A sum of squares for a multi-spin Ising model in a transverse field on an infinite decorated chain of three sites per cell

Each site has a spin ½ with Pauli matrices X, Y, Z, and a string is a product of these. H is the sum of h over all shifts of the site numbers by multiples of 3. Enclose the ground-state energy per cell, e₀, for
  (a) h = −3Z₂Z₃Z₆ − Z₂Z₄Z₆ − Z₃Z₅Z₆ − 2X₁ − 2X₂ − 2X₃
  (b) h = −3Z₂Z₃Z₆ + Z₂Z₄Z₆ − 3Z₃Z₅Z₆ − 2X₁ − 4X₂ − 2X₃

Bounds are rounded outwards (lower ones down, upper ones up). Unless stated otherwise, percentages come from the rounded numbers as printed.

(a) Giving each term its own lowest eigenvalue, e₀ ≥ −11. The aim is to write the energy as a constant plus squares A†A, whose means cannot be negative. H is unchanged by shifts. Average the ground state over them, and write ≃ between operators that then have equal means. In A†A, two strings with real coefficients leave a cross term only if they commute, and a relative factor i reverses that. Take
  A₁ = 8X₂ − 12X₆ − 8iZ₃Z₅Y₆ + 3Z₂Z₅
    A₁†A₁ = 281 − 192X₂X₆ − 192Z₃Z₅Z₆ − 72Z₂Z₅X₆
  A₂ = 10 − 6Z₂Z₃Z₆ − 4X₂ − 4X₆ − iZ₃Z₅Y₆
    A₂†A₂ = 169 − 120Z₂Z₃Z₆ − 80X₂ − 80X₆ + 12Z₂Z₅X₆ + 32X₂X₆ − 8Z₃Z₅Z₆ ≃ 169 − 120Z₂Z₃Z₆ − 80X₂ − 80X₃ + 12Z₂Z₅X₆ + 32X₂X₆ − 8Z₃Z₅Z₆
  A₃ = 2 − Z₂Z₄Z₆ − 2X₄
    A₃² = 9 − 4Z₂Z₄Z₆ − 8X₄ ≃ 9 − 4Z₂Z₄Z₆ − 8X₁
Let W = A₁†A₁ + 6A₂†A₂ + 60A₃², and compare it with the energy term by term:
operator | coefficient in W | in 240h
Z₂Z₃Z₆ | 6·(−120) = −720 | −720
Z₂Z₄Z₆ | 60·(−4) = −240 | −240
Z₃Z₅Z₆ | −192 + 6·(−8) = −240 | −240
X₁ | 60·(−8) = −480 | −480
X₂ | 6·(−80) = −480 | −480
X₃ | 6·(−80) = −480 | −480
X₂X₆ | −192 + 6·32 = 0 | 0
Z₂Z₅X₆ | −72 + 6·12 = 0 | 0
1 | 281 + 6·169 + 60·9 = 1835 | 0
So 240h ≃ W − 1835. As ⟨W⟩ ≥ 0, e₀ ≥ −367/48 ≥ −7.6459.

For an upper bound, take these blocks side by side (unnormalized, with Z = 1 on ↑), repeated every three sites:
  3|↑⟩ + 2|↓⟩ on site 1, with ⟨X₁⟩ = 12/13, ⟨Z₁⟩ = 5/13
  7|↑↑⟩ + |↑↓⟩ + 2|↓↑⟩ on sites 2 and 6, with ⟨X₂⟩ = 14/27, ⟨Z₂⟩ = 23/27, ⟨X₆⟩ = 7/27, ⟨Z₆⟩ = 26/27, ⟨Z₂Z₆⟩ = 22/27
A term's mean is the product of its parts' means in the blocks. This gives ⟨h⟩ = −3·(22/27)·(26/27) − (22/27)·(5/13) − (26/27)·(23/27)·(26/27) − 2·(12/13) − 2·(14/27) − 2·(7/27) ≤ −6.8589.

Hence −7.6459 ≤ e₀ ≤ −6.8589, a gap of 11% of the trial energy's depth below the spectrum's mean (at 0). A ring of 12 sites gives −7.138 (uncertified). Of the unrounded lower bound's slack in that ring, in shares rounded to add up, the squares in turn hold 49%, 38%, 13%.

(b) Term by term, e₀ ≥ −15. Average as before. Take
  A₁ = 4 − 10Z₃Z₅Z₆ − X₂ − 2iY₂Z₃Z₆ + 6iZ₃Z₅Y₆ + 5Z₂Z₅
    A₁†A₁ = 182 − 80Z₃Z₅Z₆ − 8X₂ + 40Z₂Z₅ − 120X₆ − 104Z₂Z₃Z₆ ≃ 182 − 80Z₃Z₅Z₆ − 8X₂ + 40Z₂Z₅ − 120X₃ − 104Z₂Z₃Z₆
  A₂ = 10 − 5Z₃Z₅Z₆ − 7X₅ − 2Z₂Z₅
    A₂² = 178 − 100Z₃Z₅Z₆ − 140X₅ − 40Z₂Z₅ + 20Z₂Z₃Z₆ ≃ 178 − 100Z₃Z₅Z₆ − 140X₂ − 40Z₂Z₅ + 20Z₂Z₃Z₆
  A₃ = 9 − 3Z₂Z₃Z₆ + 2Z₂Z₄Z₆ − 3X₂ − 4X₄
    A₃² = 119 − 54Z₂Z₃Z₆ + 36Z₂Z₄Z₆ − 54X₂ − 72X₄ − 12Z₃Z₄ + 24Z₂Z₃X₄Z₆ + 24X₂X₄ ≃ 119 − 54Z₂Z₃Z₆ + 36Z₂Z₄Z₆ − 54X₂ − 72X₁ − 12Z₃Z₄ + 24Z₂Z₃X₄Z₆ + 24X₂X₄
  A₄ = 1 + iY₂Z₃Z₆ + 3iY₂Z₄Z₆ − 4iZ₂Y₄Z₆ + 3Z₃Z₄
    A₄†A₄ = 36 + 12Z₃Z₄ − 24X₂X₄ − 24Z₂Z₃X₄Z₆
Let W = 3A₁†A₁ + 3A₂² + 5A₃² + 5A₄†A₄:
operator | in W | in 180h
Z₂Z₃Z₆ | 3·(−104) + 3·20 + 5·(−54) = −522 | −540
Z₂Z₄Z₆ | 5·36 = 180 | 180
Z₃Z₅Z₆ | 3·(−80) + 3·(−100) = −540 | −540
X₁ | 5·(−72) = −360 | −360
X₂ | 3·(−8) + 3·(−140) + 5·(−54) = −714 | −720
X₃ | 3·(−120) = −360 | −360
Z₂Z₅ | 3·40 + 3·(−40) = 0 | 0
Z₃Z₄ | 5·(−12) + 5·12 = 0 | 0
Z₂Z₃X₄Z₆ | 5·24 + 5·(−24) = 0 | 0
X₂X₄ | 5·24 + 5·(−24) = 0 | 0
1 | 3·182 + 3·178 + 5·119 + 5·36 = 1855 | 0
So 180h ≃ W − 1855 − 18Z₂Z₃Z₆ − 6X₂. As ⟨W⟩ ≥ 0 and no string's mean exceeds 1 in size, e₀ ≥ (−1855 − 18 − 6)/180 = −1879/180 ≥ −10.4389.

For an upper bound, take these blocks side by side, repeated every three sites:
  2|↑⟩ + 3|↓⟩ on site 1, with ⟨X₁⟩ = 12/13, ⟨Z₁⟩ = −5/13
  3|↑⟩ + |↓⟩ on site 2, with ⟨X₂⟩ = 3/5, ⟨Z₂⟩ = 4/5
  7|↑⟩ + |↓⟩ on site 3, with ⟨X₃⟩ = 7/25, ⟨Z₃⟩ = 24/25
This gives ⟨h⟩ = −3·(4/5)·(24/25)·(24/25) + (4/5)·(−5/13)·(24/25) − 3·(24/25)·(4/5)·(24/25) − 2·(12/13) − 4·(3/5) − 2·(7/25) ≤ −9.5252.

Hence −10.4389 ≤ e₀ ≤ −9.5252, a gap of 9.6% of the trial energy's depth below the spectrum's mean (at 0). A ring of 12 sites gives −9.750. The squares hold 57%, 21%, 10%, 6%, and the leftover terms 6%.